Zero-point energy of ²⁰⁵Tl³¹P from local energies

The ³Π state of ²⁰⁵Tl³¹P, not rotating and with electron spin ignored, is modelled in cm⁻¹ on the whole line by

H = −1.059 d²/dx² + V, V = 16010y² + 200y³ + 1700y⁴, y = 1 − e⁻ˣ < 1.

Here x = 1.3(r − 2.529) for a bond length r in Å, and the reduced mass 26.908 u gives the kinetic coefficient K = 1.059. V was fitted to CCSD(T)/def2-TZVPP energies from 2.29 to 2.94 Å (rms error 0.8 cm⁻¹ about its unrounded minimum) and made to keep a single well outside that range; the rounded numbers define H.

Enclose the lowest eigenvalue E₀, and test the spectroscopic formulas for ²⁰⁵Tl³¹P against it. All claims are about this model, not about experiment.

Bounds, including any figure marked "at least", are rounded outwards (lower ones down, upper ones up). Slacks and percentages come from the printed numbers.

Expanding, V = 16010(x² − 0.9875x³ + 0.6708x⁴ + …). Perturbation theory then gives levels Y₀₀ + ωₑ(v + ½) − ωₑxₑ(v + ½)², with ωₑ = 2√(1.059·16010) = 260.419585, ωₑxₑ = 0.870793 and Dunham's constant Y₀₀ = 0.040478.

A Morse curve D(y − η)² has levels (2v + 1)√(KD)(1 − η) − K(v + ½)². With D = 16018.7 and η = −2.7×10⁻⁵, V minus that curve is about −1.168×10⁻⁵ − 0.865y − 8.7y² + 200y³ + 1700y⁴, which is at least −0.032 (lowest at y = 0.042). So

E₀ ≥ √(1.059·16018.7)·1.000027 − 1.059/4 − 0.032 ≥ 129.951.

For A = d/dx + W(y), H = K A†A + U with U = V − KW² + K(1 − y)dW/dy, so E₀ ≥ min U. A linear W repeats the Morse comparison. A term wy² in W would cancel the 200y³ at w ≈ 0.768, and keeps U bounded below for |w| < √(1700/1.059) = 40.1. Take

W = −0.49377 + 123y + 0.76y²,
U ≈ 129.9988 − 0.01332y − 12.43y² + 2.009y³ + 1699y⁴.

U has minima 129.9765 at y = −0.061 and 129.9757 at y = 0.060, so E₀ ≥ 129.975. That removes 30% of the Morse bound's slack. It is still 0.057 under the best upper bound below, 130.0322327. In an uncertified grid solution the discarded K⟨A†A⟩ accounts for 7.2×10⁻⁵ cm⁻¹, and the rest is the mean of U above the bound.

From above, take φ = exp(−122.61x − 123.1e⁻ˣ). Integrating by parts, 246.2⟨yⁿ⁺¹⟩ = (0.98 − n)⟨yⁿ⟩ + n⟨yⁿ⁻¹⟩, so ⟨y⟩ = 0.003981, ⟨y²⟩ = 0.00406141507, ⟨y³⟩ = 1.5509×10⁻⁵ and ⟨y⁴⟩ = 4.93620×10⁻⁵. The kinetic energy is 1.059·122.61/2, and

E₀ ≤ ⟨H⟩ ≈ 64.9219950 + 65.0232553 + 0.0031018 + 0.0839153, at most 130.032268.

The local energy Hφ/φ ≈ 130.109 − 2.607y − 37.67y² + 200y³ + 1700y⁴ has variance σ² = 0.028118. Also V ≥ 16000y², which puts E₁ above 388.1. Temple's inequality, E₀ ≥ ⟨H⟩ − σ²/(E₁ − ⟨H⟩), then lowers ⟨H⟩ by 0.028118/(388.1 − 130.032268) ≈ 0.0001090, to E₀ ≥ 130.032158.

Now multiply φ by a polynomial F(y). Any positive ψ gives Barta's bound E₀ ≥ min Hψ/ψ, which is the factorization with W = −ψ′/ψ; a linear program chooses F for it. Temple's bound uses the F of lowest energy (Ritz's). Each slack is the distance below 130.0322327, relative to the anharmonic shift |E₀ − ωₑ/2| = 0.178.

degree ≤ | Barta | slack | Temple | slack | Ritz (upper) | time
0 | 129.82 | 119% | 130.032158 | 0.042% | 130.032268 | 200 ms
2 | 129.958 | 42% | 130.032158 | 0.042% | 130.032265 | 400 ms
4 | 129.970 | 35% | 130.0322312 | 0.00084% | 130.0322330 | 400 ms
6 | 130.0300 | 1.3% | 130.0322326 | 5.6×10⁻⁵% | 130.0322327 | 700 ms
8 | 130.032179 | 0.030% | 130.0322326 | 5.6×10⁻⁵% | 130.0322327 | 1.3 s

Barta's certificate for degree ≤ 6 is F = 1 + 0.004215y + 0.0371y² − 0.215y³ − 1.805y⁴ − 1.2y⁵ + 2.2y⁶. Its local energy dips to 130.03033 at y = −0.125, 130.03005 at y = −0.011 and 130.03003 at y = 0.097, while φ has an rms width of 0.064 in y. Sturm's theorem shows that neither F nor (H − 130.03)(Fφ)/φ has a root with y ≤ 1.

Barta's bound passes Temple's for φ alone at degree 8. For ²⁰⁵Tl³¹P the best enclosure is 130.0322326 ≤ E₀ ≤ 130.0322327 cm⁻¹. Hence ωₑ/2 = 130.210 is too high by at least 0.17, ωₑ/2 − ωₑxₑ/4 = 129.9921 is too low by at least 0.040 and ωₑ/2 − ωₑxₑ/4 + Y₀₀ = 130.032572 is too high by at least 0.00033.

Gaps and ratios use the printed bounds unless stated. Intermediate decimals and uncertified values are each rounded from full precision. The final lower bound is the table's at degree 6, and the worked certificates are lower rungs.